A two-dimensional acceptor with heavy–light hole mixing

In effective atomic units H = ½p² + 0.2[(p_x² − p_y²)σ_x + 2p_xp_yσ_y] − 1/r, with Pauli matrices σ for the two hole subbands. Enclose E, the lowest level with F_z = L_z + σ_z = 3, in the 2D continuum.

Bounds are rounded outwards (lower ones down, upper ones up), and each ε up to which W ≥ 0 is proved is rounded down. Gaps and percentages come from the printed numbers.

The bands' inverse masses are 0.6 and 1.4. The kinetic energy is ½p·Gp for a 4×4 matrix G, whose symmetric choice has eigenvalues 0.2, 1 (×2) and 1.8. The momenta commute, so 0.4iε_abσ_z can be added to G_ab for free, which makes them 0.6 (×3) and 2.2.

The kinetic energy is at least 0.3p², and the sector's lowest Coulomb level has n = 5/2, so E ≥ −1/(2·0.6·2.5²) ≥ −0.13334. From above, the trial function r² e^(−λr) with n, m, spin = 5/2, 2, ↑ has ⟨H⟩ = 0.5λ² − 0.4λ, and λ = 0.4 gives E ≤ −0.08.

To prove E ≥ ε, show that H − ε has no negative eigenvalue. For a share t of the kinetic energy, write H − ε = [t(p² + λ²)/2 − 1/r] + W. The bracket is diagonal in the Sturmians, which are Coulomb functions with the common exponent λ and ⟨1/r⟩ = 1. Its entries are tλn − 1, with n = radial nodes + |m| + ½, so only the first few are negative. W is a sum of squares ‖Xψ‖². Projecting each Xψ on a few Sturmians can only lower it, and leaves a finite matrix (Bazley–Fox).

Take t = 0.59, λ = 0.59 and ε = −0.10269, so that W = ½p·(G − 0.59)p + 0.0000005. Drop the last term, which is positive. Let c₁ to c₈ be ψ's coefficients on (n, m, spin) = (5/2, 2, ↑), (7/2, 2, ↑), (9/2, 2, ↑), (9/2, 4, ↓), (11/2, 2, ↑), (11/2, 4, ↓), (13/2, 2, ↑), (13/2, 4, ↓). The bracket is nonnegative on all others, and on these it gives
  −0.12975c₁² + 0.21835c₂² + 0.56645c₃² + 0.56645c₄² + 0.91455c₅² + 0.91455c₆² + 1.26265c₇² + 1.26265c₈².
Projected on n ≤ 11/2, the term in p·(G − t)p adds
  0.2988(c₁ + 0.4153c₂ − 0.08296c₃ − 1.301c₄ − 0.1549c₅ − 0.5299c₆ − 0.07965c₇ − 0.2154c₈)²
  + 0.3369(c₂ + 0.4220c₃ + 0.07780c₄ − 0.3729c₅ − 1.276c₆ − 0.1918c₇ − 0.5188c₈)²
  + 0.3094(c₃ + (20√7/287)c₄ + 0.01190c₅ + 0.003352c₆ − 0.4545c₇ − (16√35/77)c₈)²
  + 0.02562(c₄ + 0.2548c₆ − 0.03511c₈)²
  + 0.008796(c₅ + (20√3/123)c₆ + (√2/2)c₇ + 0.6298c₈)²
  + 0.02228(c₆ + (√5/5)c₈)²
  + 0.002950(c₇)²
  + 0.01741(c₈)².
The sum has the diagonal 0.169, 0.607, 0.938, 1.11, 0.977, 1.57, 1.35, 1.86. Eliminating c₈ down to c₁ gives the pivots 1.86, 1.32, 1.53, 0.954, 1.09, 0.802, 0.425, 0.021. With no negative pivots, E ≥ −0.10269.

Now every square is projected on n ≤ N + 1. The upper bound is Rayleigh–Ritz's on n ≤ N, with its own λ, and both are checked in interval arithmetic.
N | functions | λ | t | lower | upper | gap/binding | seconds, given λ
5/2 | 1 | 0.6 | 0.56 | −0.1009 | −0.080 | 0.21 | 0.05
7/2 | 2 | 0.55 | 0.598 | −0.0998 | −0.080 | 0.20 | 0.06
9/2 | 4 | 0.7 | 0.4 | −0.09906 | −0.09853 | 0.0054 | 0.08
13/2 | 8 | 0.8 | 0.3 | −0.098844 | −0.098790 | 5.5e-4 | 0.09
17/2 | 12 | 0.8 | 0.3 | −0.0988201 | −0.0988087 | 1.2e-4 | 0.06
23/2 | 18 | 1 | 0.19 | −0.0988148 | −0.09881331 | 1.5e-5 | 0.07
31/2 | 26 | 1 | 0.19 | −0.09881374 | −0.098813609 | 1.3e-6 | 0.06
43/2 | 38 | 1.2 | 0.13 | −0.0988136433 | −0.0988136358 | 7.6e-8 | 0.06
The binding energy obeys 0.0988136358 ≤ −E ≤ 0.0988136433, and relative gaps use its lower end. The earlier lower bounds fall short of the best upper one by 35% (heaviest mass) and 3.9% (the worked projection).

At N = 23/2 and λ = 1, a small t leaves more Sturmians with tλn < 1, and a large t makes W ≥ 0 fail sooner:
t | 1/(tλ) | W ≥ 0 is proved up to ε = | lower
0.02 | 50.0 | −0.01000 | none found
0.05 | 20.0 | −0.02500 | none found
0.1 | 10.0 | −0.05000 | −0.0988152
0.19 | 5.26 | −0.09500 | −0.0988148
0.38 | 2.63 | −0.19000 | −0.1901

The best Ritz function's moments (uncertified), with the first trial's in brackets, are ⟨1/r⟩ ≈ 0.198 (0.160), ⟨r⟩ ≈ 6.17 (7.50), ⟨p²⟩ ≈ 0.287 (0.160) and ⟨σ_z⟩ ≈ 0.703 (1.00). The weights of abs(m) = 2 and 4 are 0.8516 and 0.1484.

Other levels, bounded the same way:
sector | level | lower | upper | level − E ≥ | ≤
F_z = 1 | 1 | −2.30344 | −2.30316 | −2.20463 | −2.20434
F_z = 2 | 1 | −0.264933 | −0.264931 | −0.166120 | −0.166117

Varying a factor on the mixing:
factor | binding at least | at most
0.3 | 0.081450 | 0.081452
0.6 | 0.086059 | 0.086061
0.9 | 0.094722 | 0.094725
1 | 0.098813 | 0.098814